Order of two Bloch levels at Γ in a rectangular lattice with plane group p2mg

A particle in the infinite continuum has H = −∇² + V, with

V = 0.2 C₁ + 0.1 C₂
C₁ = cos y
C₂ = sin x sin y

The coordinates are the phases bᵢ·r of the cell's reciprocal basis, so ∇² = ∂x² + 0.75∂y², with energies in units of ħ²b₁²/2m. Reciprocal vectors G = (h, j) have integer entries, and |G|² = h² + 0.75j².

At Bloch vector k = (0, 0), sector A is even under (x, y) → (−x + π, y) and (−x, −y). Sector B is even under (−x + π, y), and odd under (−x, −y). Bound their lowest levels, E_A and E_B, and Δ = E_B − E_A.

Bounds are rounded outwards (lower ones down, upper ones up). Percentages and bounds on Δ come from the printed numbers.

Term by term V ≥ −(0.2×1 + 0.1×1) = −0.3, and subdividing the cell proves V ≥ v = −0.224.

Sector A has symmetrized waves of kinetic energy 0, 0.75, 1.75, …, of which five are needed.

function | kinetic energy t | mean square
f₁ = 1 | 0 | 1
f₂ = cos y | 0.75 | 1/2
f₃ = sin x sin y | 1.75 | 1/4
f₄ = cos 2y | 3 | 1/2
f₅ = sin x sin 2y | 4 | 1/4

C₁f₁ = f₂
C₂f₁ = f₃
Vf₁ = 0.2 f₂ + 0.1 f₃
C₁f₂ = (1/2) f₁ + (1/2) f₄
C₂f₂ = (1/2) f₅
Vf₂ = 0.1 f₁ + 0.1 f₄ + 0.05 f₅

So f₁ has energy θ = 0, and squared couplings (after normalization) w₂ = 0.2²/2 = 0.02 and w₃ = 0.1²/4 = 0.0025. Orthogonal to f₁ and f₂, H ≥ t + v ≥ 1.75 − 0.224 = 1.526. So E = −0.0275 is a lower bound if the Schur complement of H − E on f₁ and f₂ is nonnegative. Each other function lowers that by at most the product of its couplings over t + v − E, which leaves [[a, b], [b, c]], with
a = 0.0275 − 0.0025/1.5535 ≥ 0.02589
c = 0.38875 − 0.005/2.8035 − 0.000625/3.8035 ≥ 0.3868
b = 0.1
As a > 0 and ac ≥ b², E_A ≥ −0.0275. From above, f₁ + u f₂ has energy (0.2 u + 0.375 u²)/(1 + 0.5 u²), and u = −0.26 gives E_A ≤ −0.0257.

Sector B starts at t = 0.75, 1, 1.75, …, of which six are needed.

function | t | mean square
g₁ = sin y | 0.75 | 1/2
g₂ = sin x | 1 | 1/2
g₃ = sin x cos y | 1.75 | 1/4
g₄ = sin 2y | 3 | 1/2
g₅ = sin x cos 2y | 4 | 1/4
g₆ = cos 2x sin y | 4.75 | 1/4

C₁g₁ = (1/2) g₄
C₂g₁ = (1/2) g₂ − (1/2) g₅
Vg₁ = 0.05 g₂ + 0.1 g₄ − 0.05 g₅
C₁g₂ = g₃
C₂g₂ = (1/2) g₁ − (1/2) g₆
Vg₂ = 0.05 g₁ + 0.2 g₃ − 0.05 g₆

Here θ = 0.75, and w₂ = 0.05² = 0.0025, w₄ = 0.1² = 0.01 and w₅ = 0.05²/2 = 0.00125. Keeping g₁ and g₂, with E = 0.7342 below 1.75 − 0.224:
a = 0.0158 − 0.01/2.0418 − 0.00125/3.0418 ≥ 0.01049
c = 0.2658 − 0.02/0.7918 − 0.00125/3.7918 ≥ 0.24021
b = 0.05
As a > 0 and ac ≥ b², E_B ≥ 0.7342. From above, g₁ + u g₂ has energy (0.75 + 0.1 u + u²)/(1 + u²), and u = −0.19 gives E_B ≤ 0.7404.

So far 0.7599 ≤ Δ ≤ 0.7679, which already puts A lower. Now let P project on a sector's n functions of least kinetic energy, listed above or not. Ritz's upper bound ignores the rest. Schur's lower bound keeps the couplings to them, but lowers V to −0.224 among them. Aronszajn's lowers W = V + 0.224 ≥ 0 to WP(PWP)⁻¹PW, and also bounds the second level, which Temple's inequality needs.

sector | n | Ritz (upper) | Schur | Aronszajn | Temple | (upper − best lower)/splitting | time
A | 1 | 0.000 | −0.038 | −0.033 | −0.035 | 4.3% | 7 ms
A | 3 | −0.02714 | −0.02727 | −0.02727 | −0.02761 | 0.017% | 6 ms
A | 7 | −0.02725789 | −0.02725803 | −0.02725803 | −0.02725902 | 1.8×10⁻⁵% | 5 ms
B | 1 | 0.750 | 0.707 | 0.712 | 0.550 | 5.0% | 4 ms
B | 3 | 0.7397 | 0.7344 | 0.7346 | 0.6952 | 0.67% | 3 ms
B | 7 | 0.7349648 | 0.7349637 | 0.7349637 | 0.7349358 | 0.00014% | 4 ms

Hence 0.76222159 ≤ Δ ≤ 0.76222283, and A is lower. Among all the levels at this k (uncertified), E_A is band 1 and E_B is band 2.

First-order perturbation theory gives Δ = 0.75. Second order gives 0 − 0.02/0.75 − 0.0025/1.75 ≈ −0.02810 for A, which is provably too low, by about 0.11% of |Δ|. For B it gives 0.75 − 0.0025/0.25 − 0.01/2.25 − 0.00125/3.25 ≈ 0.73517, which is provably too high, by about 0.027% of |Δ|.

Against E_A ≈ −0.02725802 (from a more precise calculation), at n = 3 the Ritz value, −0.02714207, is 0.00011595 too high and the Schur bound, −0.02726683, is 0.00000881 too low. The omitted part of the state has mean kinetic energy 3.1 and mean potential −0.003 (uncertified), where the bound assumes −0.224. Giving every omitted function the least of their kinetic energies, 3, makes the Schur bound −0.02727483, which multiplies its error by 1.9. Using the floor −0.3 instead makes the Schur bound −0.02727015, which multiplies its error by 1.4.